The saturation field of the spin-1 XXZ chain with single-ion anisotropy and biquadratic exchange

Each site n ∈ ℤ has a spin Sₙ of length 1 (ħ = 1), and

H = H₀ − h Sᶻ_total, with H₀ = Σₙ [SˣₙSˣₙ₊₁ + SʸₙSʸₙ₊₁ + 0.5 SᶻₙSᶻₙ₊₁ + (Sᶻₙ)² − (Sₙ·Sₙ₊₁)²].

Bracket h_sat, the least h at which the polarized state is a ground state.

Bounds and percentage ranges are rounded outwards (lower ends down, upper ends up). Excesses come from the printed numbers.

The polarized state has ⟨H₀⟩ = 0.5 × 1 + 1 − 1 = 0.5 per site. A magnon (one spin lowered by a step) of momentum k costs h + T(k), with T(k) = −2 + 2 cos k.

With u = cos k, h + T = h + 2u − 2. This is h at k = 0 and h − 4 at k = π. Over all k, the largest root in h occurs at k = π. Below it a magnon lowers the energy, so h_sat ≥ h₁ = 4, where h + T = 2(u + 1).

N magnons that change H₀ by E prove h_sat ≥ −E/N. A site named twice is lowered twice. On Bloch sums of the magnon pairs S₁S₁, S₁S₂, S₁S₃ and S₁S₄ with momentum 0, H₀ changes by [[−6, 4, 0, 0], [4, −4.5, 2, 0], [0, 2, −4, 2], [0, 0, 2, −4]], with lowest level at most −9.6680, so h_sat ≥ 4.8340, above h₁. Each row below limits the span from the first magnon to the last, in sites, which cramps the larger N.

N | greatest span | states | momentum | mean span | h_sat ≥ | above h₁?
2 | 48 | 49 | 0 | 0.6 | 4.8382 | yes
3 | 24 | 324 | π | 4.9 | 4.5805 | yes
4 | 12 | 430 | 0 | 7.0 | 4.7988 | yes
5 | 8 | 378 | π | 6.0 | 4.5751 | yes
6 | 6 | 216 | 0 | 5.3 | 4.2429 | yes

The two magnons favour S₁S₁ (50%), S₁S₂ (42%) and S₁S₃ (7.1%), with the rest spread over other configurations.

From above, H is the sum of the translates of

K = Sˣ₁Sˣ₂ + Sʸ₁Sʸ₂ + (1/2) [Sᶻ₁Sᶻ₂ + (Sᶻ₁)² + (Sᶻ₂)²] − (S₁·S₂)² − h[(1/2) (Sᶻ₁ + Sᶻ₂)],

whose polarized state lies below all its states with 1, 2, 3 and 4 magnons beyond h ≈ 4.000, 5.5895, 1.333 and 0.000, so h_sat ≤ 5.590. Longer runs of sites, and added terms that cancel between translates, give these upper bounds:

cluster | equal shares | best terms added | excess over 4.8382 | time
S₁S₂ | 5.590 | 5.590 | 16% | 0.04 s
S₁S₂S₃ | 5.778 | 5.129 | 6.0% | 0.06 s
S₁…S₄ | 5.696 | 4.963 | 2.6% | 0.08 s
S₁…S₅ | 5.586 | 4.893 | 1.1% | 0.3 s

So 4.8382 ≤ h_sat ≤ 4.893, which exceeds h₁ by 20.9 to 22.4%. The lower bound comes from the row with N = 2 and greatest span 48, and the upper from the row S₁…S₅, by separate certificates that are not printed.

With coupling g on (Sₙ·Sₙ₊₁)², and 2, 3 and 4 magnons kept within spans of only 32, 16 and 10 sites, which can understate or hide their binding:

g | h₁ | reached at | from 2 to 4 magnons | best upper bound on S₁…S₅
−0.25 | 4 | k = π | not needed | 4.0001
−0.5 | 4 | k = π | 4.0124 (N = 2) | 4.0500
−1.5 | 4 | k = π | 5.9599 (N = 2) | 5.9845
−2 | 4 | k = π | 7.1460 (N = 2) | 7.1591
−3 | 4 | k = π | 9.5817 (N = 2) | 9.5869